A moment bootstrap for the Hubbard model on the kagome lattice at n = 1

Spin-½ electrons move on an infinite two-dimensional lattice with sites A, B and C in each cell. Each cell's bonds, with the far end's cell offset in brackets, are A–B, A–C, B–C, B–A(1,0), C–A(0,1), B–C(1,−1). Each site has four bonds.

  H = −Σ_bonds t T_ij + Σ_sites U d_i,

with T_ij = Σ_σ (c†_iσ c_jσ + h.c.), n_i = n_i↑ + n_i↓ and d_i = n_i↑ n_i↓. Here t = 1 and U = 4. There is n = 1 electron per site, and e is the ground-state energy per site. Which families of operators raise the lower bound on e most?

Bounds on e are rounded outwards (lower ones down, upper ones up). Gaps and percentages come from the rounded bounds.

For any operators O_a, the matrix ⟨O_a† O_b⟩ is positive semidefinite. The expectation values (moments) of a ground state averaged over the symmetries of H obey this. So the least energy of all symmetric moments that do, and that have the given density, is a lower bound, which a sum of squares certifies. Sites are named by position, so B10 is site B of cell (1,0). The equation of motion
  [c↑(A11), H] = −[c↑(B01) + c↑(C10) + c↑(B11) + c↑(C11)] + 4 n↓(A11) c↑(A11)
suggests which O to try.

Positive density matrices on single bonds, kept throughout, give e ≥ −3.1232. At that optimum the amplitudes g = ⟨c†_i↑ c_j↑⟩ around a site have Σg² = 4 × 0.485² ≈ 0.941, above Pauli's limit ⟨n↑⟩(1 − ⟨n↑⟩) = 0.500 × 0.500 ≈ 0.250. Operators are taken from windows: those of radius 0 to 2, counted in bonds, around the sites A00 B00 hold 2, 7 and 17 sites. Taking as O every c_i and c†_i in the largest window gives −1.6793. That optimum has Σg² = 4 × 0.223² ≈ 0.199. The site is empty, spin up, spin down or doubly occupied with probabilities 0.0263, 0.4737, 0.4737 and 0.0263, for which Cauchy–Schwarz allows 0.4737(√0.0263 + √0.0263)² ≈ 0.050, so no state has these moments. Adding b_iσ = (2n_i,−σ − 1)c_iσ gives −1.0993. With windows of radius 0, 1 and 2 this bound is −3.1232, −1.1394 and −1.0993.

Upper bounds come from trial states. Uncorrelated sites, filled at random so as to minimize just the on-site terms, have energy 0. A Hartree–Fock state with no appreciable local spins and about equal densities on all sites gives e ≤ −0.7286. Separate strips holding 8/9 of the bonds, in matrix-product states of bond dimension 120, give e ≤ −0.7896. A gap is the distance from a lower bound to −0.7896, relative to the energy 0.7896 gained over the uncorrelated sites.

Each round now tries every remaining family and keeps the best. One-site operators fill the window of radius 2, and the others that of radius 1, which has 9 bonds. Here a pair i, j is a bond; a triple i, j, k is any three connected sites; l is two bonds from i; ñ_i = n_i − 1; S is the spin. Adjoints and all spin components are included. The 3-site ρ is the density matrix of the sites A00 B00 C00, A01 B01 C10 and A00 B00 A10. A ground state also has ⟨[H, O]⟩ = 0, which is tried for number-conserving O of low degree whose equation needs no new moments. Trials above a size limit were skipped. Each entry is the rise of the rounded lower bound, in percent of the distance 0.3097 from −1.0993 to the upper bound, and 0 stands for anything under 0.05.
family | new moments at first | round 1 | round 2 | round 3 | round 4 | round 5 | round 6
{n_i, n_i², S_i, c†_i c_j} | 149 | 0.1 | 0 | 0 | 0.1 | 0.1 | 0
{c_i c_i, c_i c_j} | 53 | 0 | 0 | 0 | 0 | 0 | 0.1
ñ_i c_j | 105 | 9.5 | 1.3 | 0.4 | 0.4 | 0.3 | 0.6
S_i c_j | 132 | 24.1 | kept | kept | kept | kept | kept
c†_i c_j c_j | 106 | 1.0 | 0.5 | 0.4 | 0.5 | 0.7 | kept
S_i S_j | 29 | 0 | 0 | 0 | 0 | 0 | 0
S_i b_j | 132 | 12.0 | 3.1 | kept | kept | kept | kept
c†_i c_j c_k | 793 | 3.1 | 2.4 | not tried | not tried | not tried | not tried
c_i c_l | 30 | 0 | 0 | 0 | 0 | 0 | 0
S_i c_l | 175 | 1.9 | 1.8 | 1.8 | kept | kept | kept
S_i S_l | 35 | 0 | 0 | 0 | 0 | 0 | 0
3-site ρ | 114 | 0.5 | 0.1 | 0.3 | 0.6 | kept | kept
⟨[H, O]⟩ = 0 | 0 | 0 | 0.2 | 0.1 | 0.1 | 0.1 | 0.1
Most of what S_i b_j offered in round 1 is also supplied by S_i c_j. Most of what ñ_i c_j offered in round 1 is also supplied by S_i c_j.

In the ladder each row adds to those above it. The last columns are some uncertified means at one optimum. Sums and limits use their unrounded values.
added | moments | largest matrix | seconds for this solve alone | lower bound | gap | d_i | T_ij | S_i·S_j | Σg² | its Cauchy–Schwarz limit
bonds only | 10 | 4 | <0.1 | −3.1232 | 296% | 0.189 | 1.940 | −0.466 | 0.941 | 0.235
c_i | 23 | 17 | <0.1 | −1.6793 | 113% | 0.026 | 0.892 | −0.711 | 0.199 | 0.050
b_i | 53 | 34 | <0.1 | −1.0993 | 39% | 0.114 | 0.778 | −0.396 | 0.151 | 0.176
S_i c_j | 185 | 52 | 0.1 | −1.0247 | 30% | 0.142 | 0.797 | −0.149 | 0.159 | 0.203
S_i b_j | 403 | 70 | 0.3 | −1.0151 | 29% | 0.147 | 0.801 | −0.140 | 0.161 | 0.208
S_i c_l | 705 | 86 | 1 | −1.0096 | 28% | 0.148 | 0.801 | −0.134 | 0.161 | 0.209
3-site ρ | 775 | 86 | 1 | −1.0077 | 28% | 0.149 | 0.802 | −0.134 | 0.161 | 0.209
c†_i c_j c_j | 993 | 104 | 2 | −1.0055 | 27% | 0.149 | 0.802 | −0.131 | 0.161 | 0.210
ñ_i c_j | 1261 | 122 | 3 | −1.0035 | 27% | 0.150 | 0.801 | −0.130 | 0.161 | 0.210
A spin with four neighbours has Σ_j S_i·S_j ≥ −1.5. In the row 'b_i', a site holds a spin with probability 0.772, which allows −1.158, yet the sum is −1.586. The later rows respect this to 0.01.

From the bound −1.0035 after round 6, leaving out c_i costs 0.1257; b_i costs 0.0911; S_i c_j costs 0.0260; S_i b_j costs 0.0061; S_i c_l costs 0.0055; c†_i c_j c_j costs 0.0032; ñ_i c_j costs 0.0020; 3-site ρ costs 0.0016.

The gap 0.2139 of the best bound splits among the terms of H by the difference of their uncertified means:
term | coefficient per site | mean in the bound | in the best trial state | part of the gap
d_i | 4 | 0.1498 | 0.1463 | −0.014
T_ij | −2 | 0.8014 | 0.6875 | 0.228

Result: −1.0035 ≤ e ≤ −0.7896, a gap of 27%. The best mean-field energy found, −0.7286, is too high by 0.0610 to 0.2749.